Free energy of the four-state Potts model with couplings of both signs on the honeycomb lattice with two types of bond

The infinite honeycomb lattice has sites A to F in each cell (x,y). With a bare letter meaning cell 0, the bonds of type 1 are the translates of A–B, A–F(0,−1), B–E(1,−1), C–D(−1,0), C–E and D–F; those of type 2 are the translates of A–C, B–D and E–F. Each site has one of the colours a, b, c, d, and δᵢⱼ is 1 for equal colours and 0 otherwise. The Boltzmann weight has a factor 6^δᵢⱼ for each bond of type 1 and (4/5)^δᵢⱼ for each bond of type 2. Z sums these weights on a box of N sites with free boundaries. Bound p = lim (ln Z)/N, which is −βf per site.

Bounds are rounded outwards (lower ones down, upper ones up). Gaps and percentages come from the printed numbers.

Label sublattices by x − y mod 3, and give the states a, b, c, d independent probabilities (1/22, 48/55, 1/22, 2/55) on A₀, D₁ and E₂; (1/22, 1/22, 2/55, 48/55) on A₁, D₂ and E₀; (1/22, 2/55, 48/55, 1/22) on A₂, D₀ and E₁; (1/22, 48/55, 2/55, 1/22) on B₀, C₂ and F₁; (1/22, 2/55, 1/22, 48/55) on B₁, C₀ and F₂; (1/22, 1/22, 48/55, 2/55) on B₂, C₁ and F₀. By Gibbs–Bogoliubov, p is at least any state's entropy plus its mean log weight, here 0.52033 + 0.76702 ln 6 + 0.03380 ln(4/5), so p ≥ 1.8871.

Order the sites by y, then x, then letter, and write the weight as a product of one factor W per site, which depends on that site and on a few earlier ones, its shield. Summing over the last site turns its W into a number R(shield), and so on backwards, so each site multiplies Z by between min R and max R. Moving a positive factor from some sites in one W to their translates in another leaves p unchanged, and can make R more even. Each site is numbered 0, and its shield 1, 2, … is the first k of its list, but always includes those before the semicolon, with which it interacts.
A: F(0,−1); E(1,−1), D(−1,0), F(−1,0), F(1,−1), E(2,−1), E(−1,0)
B: A, E(1,−1); F(1,−1), D(−1,0), E(2,−1), F(−1,0), F(2,−1)
C: A, D(−1,0); F(−1,0), B, F(1,−1), E(2,−1), E(−1,0)
D: B; C, F(1,−1), E(2,−1), F(−1,0), F(2,−1), E(3,−1)
E: C; F(−1,0), D, E(−1,0), F(−2,0), F(1,−1), E(2,−1)
F: E, D; F(1,−1), E(2,−1), F(−1,0), F(2,−1), E(3,−1)
Shield states are listed up to permuting the colours.

With nothing moved, only the sites that interact with site 0 matter.
A: W = 6^δ₀₁, and R = 6 + 3 = 9 always.
B: W = 6^(δ₀₁ + δ₀₂), so R(aa) = 36 + 3 = 39, R(ab) = 2×6 + 2 = 14.
C: W = 6^δ₀₂ · (4/5)^δ₀₁, so R(aa) = 24/5 + 3 = 39/5, R(ab) = 4/5 + 6 + 2 = 44/5.
D: W = (4/5)^δ₀₁, and R = 4/5 + 3 = 19/5 always.
E: W = 6^δ₀₁, and R = 6 + 3 = 9 always.
F: W = 6^δ₀₂ · (4/5)^δ₀₁, so R(aa) = 24/5 + 3 = 39/5, R(ab) = 4/5 + 6 + 2 = 44/5.
Hence 9 × 14 × 39/5 × 19/5 × 9 × 39/5 ≤ e^(6p) ≤ 9 × 39 × 44/5 × 19/5 × 9 × 44/5, and 2.079 ≤ p ≤ 2.291.

At k = 2, move factors from 1,2 of A to 2,0 of E and 1,2 of B to 0,2 of A.
A: W = 6^δ₀₁ · (4/7)^δ₁₂ · (8/3)^δ₀₂, so R(aa) = 64/7 + 3×4/7 = 76/7, R(ab) = 6 + 8/3 + 2 = 32/3.
B: W = 6^(δ₀₁ + δ₀₂) · (3/8)^δ₁₂, so R(aa) = 27/2 + 3×3/8 = 117/8, R(ab) = 2×6 + 2 = 14.
C: W = 6^δ₀₂ · (4/5)^δ₀₁, so R(aa) = 24/5 + 3 = 39/5, R(ab) = 4/5 + 6 + 2 = 44/5.
D: W = (4/5)^δ₀₁, and R = 4/5 + 3 = 19/5 always.
E: W = 6^δ₀₁ · (7/4)^δ₀₂, so R(aa) = 21/2 + 3 = 27/2, R(ab) = 6 + 7/4 + 2 = 39/4.
F: W = 6^δ₀₂ · (4/5)^δ₀₁, so R(aa) = 24/5 + 3 = 39/5, R(ab) = 4/5 + 6 + 2 = 44/5.
Hence 32/3 × 14 × 39/5 × 19/5 × 39/4 × 39/5 ≤ e^(6p) ≤ 76/7 × 117/8 × 44/5 × 19/5 × 27/2 × 44/5, and 2.121 ≤ p ≤ 2.226.

At k = 3, move factors from 1,3 of A to 3,0 of D; 1,2 of A to 2,0 of E; 1,2 of B to 0,2 of A; 1,2 of C to 0,3 of A; 2,3 of C to 2,0 of F; 1,2 of E to 0,3 of C; 1,3 of E to 2,0 of D and 1,2 of F to 0,3 of E.
A: W = 6^δ₀₁ · (46/43)^δ₁₃ · (11/20)^δ₁₂ · (39/14)^δ₀₂ · (38/43)^δ₀₃, so R(aaa) = 8.69 + 3×0.59 = 10.46, R(aab) = 9.19 + 0.49 + 2×0.55 = 10.78, R(aba) = 5.67 + 2.98 + 2×1.07 = 10.79, R(abb) = 6.00 + 2.46 + 2 = 10.46, R(abc) = 6.00 + 2.79 + 0.88 + 1 = 10.67.
B: W = 6^(δ₀₁ + δ₀₂) · (14/39)^δ₁₂, and R = 168/13 + 3×14/39 = 14 always.
C: W = 6^δ₀₂ · (4/5)^δ₀₁ · (43/38)^δ₁₂ · (19/23)^δ₂₃ · (31/22)^δ₀₃, so R(aaa) = 6.3225 + 3×0.9348 ≈ 9.127, R(aab) = 5.4316 + 1.5945 + 2×1.1316 ≈ 9.289, R(aba) = 1.127 + 6.000 + 2 = 9.127, R(abb) = 0.661 + 6.984 + 2×0.826 = 9.297, R(abc) = 0.800 + 6.000 + 1.409 + 1 = 9.209.
D: W = (4/5)^δ₀₁ · (43/46)^δ₀₃ · (64/69)^δ₀₂, so R(aaa) = 0.694 + 3 = 3.694, R(aab) = 0.742 + 0.935 + 2 = 3.677, R(aba) = 0.7478 + 0.9275 + 2 ≈ 3.675, R(abb) = 0.800 + 0.867 + 2 = 3.667, R(abc) = 0.8000 + 0.9275 + 0.9348 + 1 ≈ 3.662.
E: W = 6^δ₀₁ · (20/11)^δ₀₂ · (22/31)^δ₁₂ · (69/64)^δ₁₃ · (7/8)^δ₀₃, so R(aaa) = 7.3034 + 3×0.7651 ≈ 9.599, R(aab) = 7.7419 + 0.6210 + 2×0.7097 ≈ 9.782, R(aba) = 5.6602 + 1.9602 + 2×1.0781 ≈ 9.777, R(abb) = 6.000 + 1.591 + 2 = 9.591, R(abc) = 6.000 + 1.818 + 0.875 + 1 = 9.693.
F: W = 6^δ₀₂ · (4/5)^δ₀₁ · (23/19)^δ₀₂ · (8/7)^δ₁₂, so R(aaa) = R(aab) = 4416/665 + 3×8/7 = 6696/665, R(aba) = R(abb) = R(abc) = 4/5 + 138/19 + 2 = 956/95.
Hence, rounding outwards, 10.45 × 14 × 9.126 × 3.662 × 9.590 × 956/95 ≤ e^(6p) ≤ 10.80 × 14 × 9.298 × 3.694 × 9.783 × 6696/665, and 2.177 ≤ p ≤ 2.191.

Next, arbitrary moved factors are optimized for each side separately, the lower one by a local search. The upper bound is then the Markov entropy decomposition, which replaces the entropy per site by that of a site given its shield. Gaps are relative to Δ = p − 1.8063, the gain over uniformly random states, which is 0.379 at the midpoint of the best bounds.
k | shield states | p ≥ | p ≤ | gap/Δ | time
1 | 9 | 2.079 | 2.291 | 56% | 0.08 s
2 | 12 | 2.124 | 2.224 | 26% | 0.09 s
3 | 30 | 2.1812 | 2.1891 | 2.1% | 0.1 s
4 | 90 | 2.1843 | 2.1869 | 0.69% | 0.2 s
5 | 306 | 2.18547 | 2.18594 | 0.12% | 0.3 s
6 | 1,122 | 2.18557 | 2.18571 | 0.037% | 1 s
7 | 4,290 | 2.185614 | 2.185649 | 0.0092% | 17 s

The Bethe approximation, 2.1716, lies 3.7% of Δ below the best lower bound. At k = 5, the upper bound is 2.291 with nothing moved, no better with one-site factors, 2.18701 with pairs, 2.18596 with triples and 2.18594 with four-site factors, as with all factors.

The local distribution that attains the k = 7 upper bound has, uncertified, ⟨δᵢⱼ⟩ = 0.710 on type 1 and ⟨δᵢⱼ⟩ = 0.211 on type 2, against 0.767 and 0.068 in the product state. With the weight (4/5)^(δᵢⱼ) changed to w^(δᵢⱼ), the bounds on p are these.
w | product state ≥ | k = 5 ≥ | k = 5 ≤
1/2 | 1.874 | 2.1427 | 2.1460
2/3 | 1.881 | 2.1671 | 2.1686
3/4 | 1.884 | 2.17872 | 2.17946
4/5 | 1.887 | 2.18547 | 2.18594
5/6 | 1.888 | 2.18990 | 2.19023
7/8 | 1.890 | 2.19537 | 2.19555